The two lowest Pᵉ levels of charges −1, −1, +3/2 with masses 4, 1, ∞, by a spectral homotopy

Particles 1, 2 and 3 have charges −1, −1, +3/2 and masses 4, 1, ∞, and move in continuous space. With ħ = 1,
H = p₁²/8 + p₂²/2 − 1.5/r₁ − 1.5/r₂ + 1/r₁₂,
where r₁ and r₂ are measured from particle 3.
The Pᵉ sector has L = 1 and even parity. It has no s orbitals, so its continuum starts at E∞ = −1.125, the 2p energy of the pair (1, 3). Enclose its lowest levels E₁ ≤ E₂, relative to the binding energies Bₖ = E∞ − Eₖ, taking the bound on E₃ from a homotopy.

Bounds and the final ranges are rounded outwards (lower ends down, upper ends up), but Ritz values along the path to the nearest. Gaps, shortfalls and margins come from the printed numbers, unless stated otherwise.

The start. Dropping 1/r₁₂ leaves the hydrogenic H(0), whose lowest Pᵉ levels are at least −1.40625 (2p2p), −1.25000 (2p3p), −1.19532 (2p4p), −1.17000 (2p5p), −1.15625 (2p6p), −1.14796 (2p7p), −1.14258 (2p8p), −1.13889 (2p9p), −1.13625 (2p10p) and −1.13430 (2p11p).

The homotopy. H(t) = H(0) + t × 1/r₁₂ increases with t, so a lower bound on a level holds for all later t. Each step picks a t at which level j is still under the known bound ρ on level j + 1, and bounds level j by Temple's inequality, Eⱼ ≥ ⟨H⟩ − σ²/(ρ − ⟨H⟩), for a function of 120 terms with variance σ². It starts from H(0)'s level 10, and rounds each bound down:
t | known | ⟨H(t)⟩ | σ² | new
0.135 | E₁₀ ≥ −1.1343 | −1.134332 | 1.13e-9 | E₉ ≥ −1.13437
0.265 | E₉ ≥ −1.13437 | −1.134449 | 3.53e-9 | E₈ ≥ −1.1345
0.395 | E₈ ≥ −1.1345 | −1.134595 | 6.37e-9 | E₇ ≥ −1.13467
0.525 | E₇ ≥ −1.13467 | −1.134783 | 9.13e-9 | E₆ ≥ −1.13487
0.655 | E₆ ≥ −1.13487 | −1.135032 | 1.15e-8 | E₅ ≥ −1.13511
0.79 | E₅ ≥ −1.13511 | −1.135234 | 1.30e-8 | E₄ ≥ −1.13534
0.925 | E₄ ≥ −1.13534 | −1.135529 | 1.32e-8 | E₃ ≥ −1.1356
So the index falls from 10 to 3, and that level's Ritz value at t = 1 is −1.13296.

The lowest Ritz values along the path, in the homotopy's space of 120 terms:
t | E₁ | E₂ | E₃ | E₄ | E₅
0 | −1.40625 | −1.25000 | −1.19531 | −1.17000 | −1.15625
0.25 | −1.32353 | −1.21273 | −1.17421 | −1.15645 | −1.14681
0.5 | −1.25378 | −1.18164 | −1.15670 | −1.14523 | −1.13902
0.75 | −1.19802 | −1.15703 | −1.14291 | −1.13642 | −1.13291
1 | −1.15742 | −1.13923 | −1.13296 | −1.13007 | −1.12851

Temple and Lehmann. Take the bound on E₃ as ρ = −1.1356. No level lies between E₂ and ρ, so (H − E₂)(H + 1.1356) ≥ 0. Any ψ with ⟨H⟩ < −1.1356 and variance σ² then gives E₂ ≥ ⟨H⟩ − σ²/(−1.1356 − ⟨H⟩). Temple's bound uses the second Rayleigh–Ritz function, and Lehmann's the function that maximizes the right-hand side, among
ψ = AP(Ω) exp(−3r₁ − 0.22r₂) + AP(Ω − 2) exp(−3r₁ − 0.81r₂) + AP(Ω − 1) exp(−3.5r₁ − 3.5r₂),
where wⱼ = xⱼ + iyⱼ, A = w₁z₂ − z₁w₂, and each P(n) is any polynomial of degree n in r₁, r₂, r₁₂ (absent for n < 0). For φ = A exp(−3r₁ − 0.22r₂), with θᵢ the angle at particle i,
Hφ/φ ≈ −1.1492 − 1.06/r₂ + 1/r₁₂,
[H, r₁₂]φ/φ ≈ −2.5/r₁₂ + 0.75 cos θ₁ + 0.22 cos θ₂,
so a factor 1 + 0.4r₁₂ cancels φ's pole at r₁₂ = 0. The table gives the Ritz upper bound, that function's variance, the two lower bounds, and the gap from Lehmann to Ritz.
Ω | terms | Ritz | σ² | Temple | Lehmann | gap/B₂ | seconds
1 | 5 | −1.13698 | 3.81e-4 | −1.42 | −1.160 | 1.6 | 0.01
2 | 15 | −1.13903 | 1.33e-4 | −1.178 | −1.1487 | 0.68 | 0.03
3 | 34 | −1.13922 | 6.99e-6 | −1.1412 | −1.13999 | 0.054 | 0.05
4 | 65 | −1.139231 | 5.27e-7 | −1.13938 | −1.139283 | 0.0037 | 0.2
5 | 111 | −1.1392317 | 2.40e-8 | −1.1392384 | −1.1392353 | 2.5e-4 | 0.4
6 | 175 | −1.13923178 | 2.27e-9 | −1.13923241 | −1.13923213 | 2.5e-5 | 1
Interval arithmetic certifies −1.13923213 ≤ E₂ ≤ −1.13923178, and the upper bound gives the scale B₂ ≈ 0.01423.

A certificate of 9 terms:
ψ = (1 − 0.064r₂ − 0.016r₁r₂ + 0.016r₁r₁₂ − 0.00018r₂³ + 0.0012r₁r₂² − 0.0012r₁r₂r₁₂) A exp(−3r₁ − 0.22r₂) + (−0.44r₂ + 0.38r₁₂) A exp(−3r₁ − 0.81r₂)
has ⟨H⟩ ≈ −1.13921 and σ² ≈ 4.46e-6. Subtracting 4.46e-6/0.00361 gives E₂ ≥ −1.1405, which is 0.089 B₂ short of the upper bound. Refitting without each term in turn, with unrounded coefficients, multiplies the shortfall by 6.6, 3.1, 2.1, 2.1, 16, 1.9, 1.9, 3.6, 6.0.

Where the slack in E₂ is. By quadrature, each range of the larger distance holds these shares of the Ritz function's probability and variance:
max(r₁, r₂) | probability at Ω = 5 | σ² at Ω = 2 | σ² at Ω = 5
below 0.3 | < 0.1% | 0.6% | 3.1%
0.3 to 3 | 0.8% | 83.9% | 74.7%
3 to 20 | 26.8% | 11.9% | 20.3%
20 to 60 | 72.3% | 3.6% | 1.8%
above 60 | 0.1% | < 0.1% | 0.1%

Level 1. The lower bound on E₂, rounded down, now serves as ρ = −1.1393, with
ψ = AP(Ω) exp(−3r₁ − 0.42r₂) + AP(Ω − 1) exp(−5.1r₁ − 5.1r₂). Its first term has Hφ/φ ≈ −1.2132 − 0.66/r₂ + 1/r₁₂.
Ω | terms | Ritz | σ² | Temple | Lehmann | gap/B₁ | seconds
0 | 1 | −1.1456 | 0.00248 | −1.54 | −1.54 | 12 | 0.01
1 | 5 | −1.1554 | 5.06e-4 | −1.187 | −1.178 | 0.70 | 0.01
2 | 14 | −1.1571 | 1.32e-4 | −1.1646 | −1.1597 | 0.080 | 0.02
3 | 30 | −1.15737 | 6.29e-5 | −1.1609 | −1.15801 | 0.020 | 0.03
4 | 55 | −1.15741 | 1.16e-5 | −1.15806 | −1.15753 | 0.0037 | 0.08
5 | 91 | −1.157417 | 3.43e-6 | −1.15761 | −1.157445 | 8.6e-4 | 0.2
6 | 140 | −1.1574184 | 5.56e-7 | −1.157450 | −1.1574239 | 1.7e-4 | 0.6
At Ω = 2, by the unrounded values, Lehmann gives up about 8.9e-5 in ⟨H⟩ to cut σ² from 1.32e-4 to 4.57e-5. So −1.1574239 ≤ E₁ ≤ −1.1574184, and the upper bound gives the scale B₁ ≈ 0.03242.

A certificate of 8 terms:
ψ = (1 − 0.098r₂ + 0.23r₁₂ + 0.048r₂² − 0.05r₁r₂ − 0.044r₂r₁₂ + 0.05r₁r₁₂ + 0.0021r₂²r₁₂) A exp(−3r₁ − 0.42r₂)
has ⟨H⟩ ≈ −1.15729 and σ² ≈ 2.32e-5. Subtracting 2.32e-5/0.01799 gives E₁ ≥ −1.1586, which is 0.036 B₁ short of the upper bound. Refitted without each term in turn, the shortfall grows by factors of 11, 1.6, 5.6, 11, 1.9, 3.7, 1.9, 2.1.

What mattered for E₁. With the space at Ω = 5 restricted in one way at a time, the unrounded bounds lie this far from the unrounded Ritz value at Ω = 6, in units of B₁:
restriction | terms | Ritz above | Lehmann below
full space | 91 | 1.8e-5 | 7.9e-4
without exp(−5.1r₁ − 5.1r₂) | 56 | 3.8e-5 | 0.0026
no r₁₂ in P | 36 | 0.0071 | 0.14
even powers of r₁₂ in P | 56 | 6.2e-4 | 0.059
P linear in r₁₂ | 61 | 2.6e-5 | 0.0023
P quadratic in r₁₂ | 77 | 1.8e-5 | 8.0e-4
exact cusps for each exponential | 59 | 8.9e-5 | 0.0065

What the starting level buys:
start at t = 0 | steps in t | E₃ ≥ | margin over E₂'s upper bound, in B₂
E₃ ≥ −1.19532 | none | −1.19532 | too low
E₄ ≥ −1.17 | 0.3 | −1.17053 | too low
E₅ ≥ −1.15625 | 0.25, 0.5 | −1.15702 | too low
E₆ ≥ −1.14796 | 0.215, 0.425, 0.635 | −1.14892 | too low
E₇ ≥ −1.14258 | 0.185, 0.37, 0.55, 0.735 | −1.14375 | too low
E₈ ≥ −1.13889 | 0.165, 0.325, 0.49, 0.65, 0.815 | −1.14011 | too low
E₉ ≥ −1.13625 | 0.145, 0.29, 0.435, 0.58, 0.725, 0.875 | −1.13755 | 0.12
E₁₀ ≥ −1.1343 | 0.135, 0.265, 0.395, 0.525, 0.655, 0.79, 0.925 | −1.1356 | 0.26
For comparison, Bazley's method, which replaces 1/r₁₂ by the inverse of the matrix of r₁₂ on 10 hydrogenic states, gives E₃ ≥ −1.13306, a margin of 0.43 B₂.

What follows. Far out, particle 2 feels −0.5/r, so B = 0.125/ν² defines an effective quantum number ν. The last 2 columns show how far each lower bound falls short of the best upper one, divided by that level's scale.
k | Bₖ | ν | H(0) | Lehmann
1 | 0.0324184 to 0.0324239 | 1.963 to 1.964 | 7.7 | 1.7e-4
2 | 0.01423178 to 0.01423213 | 2.963 to 2.964 | 7.8 | 2.5e-5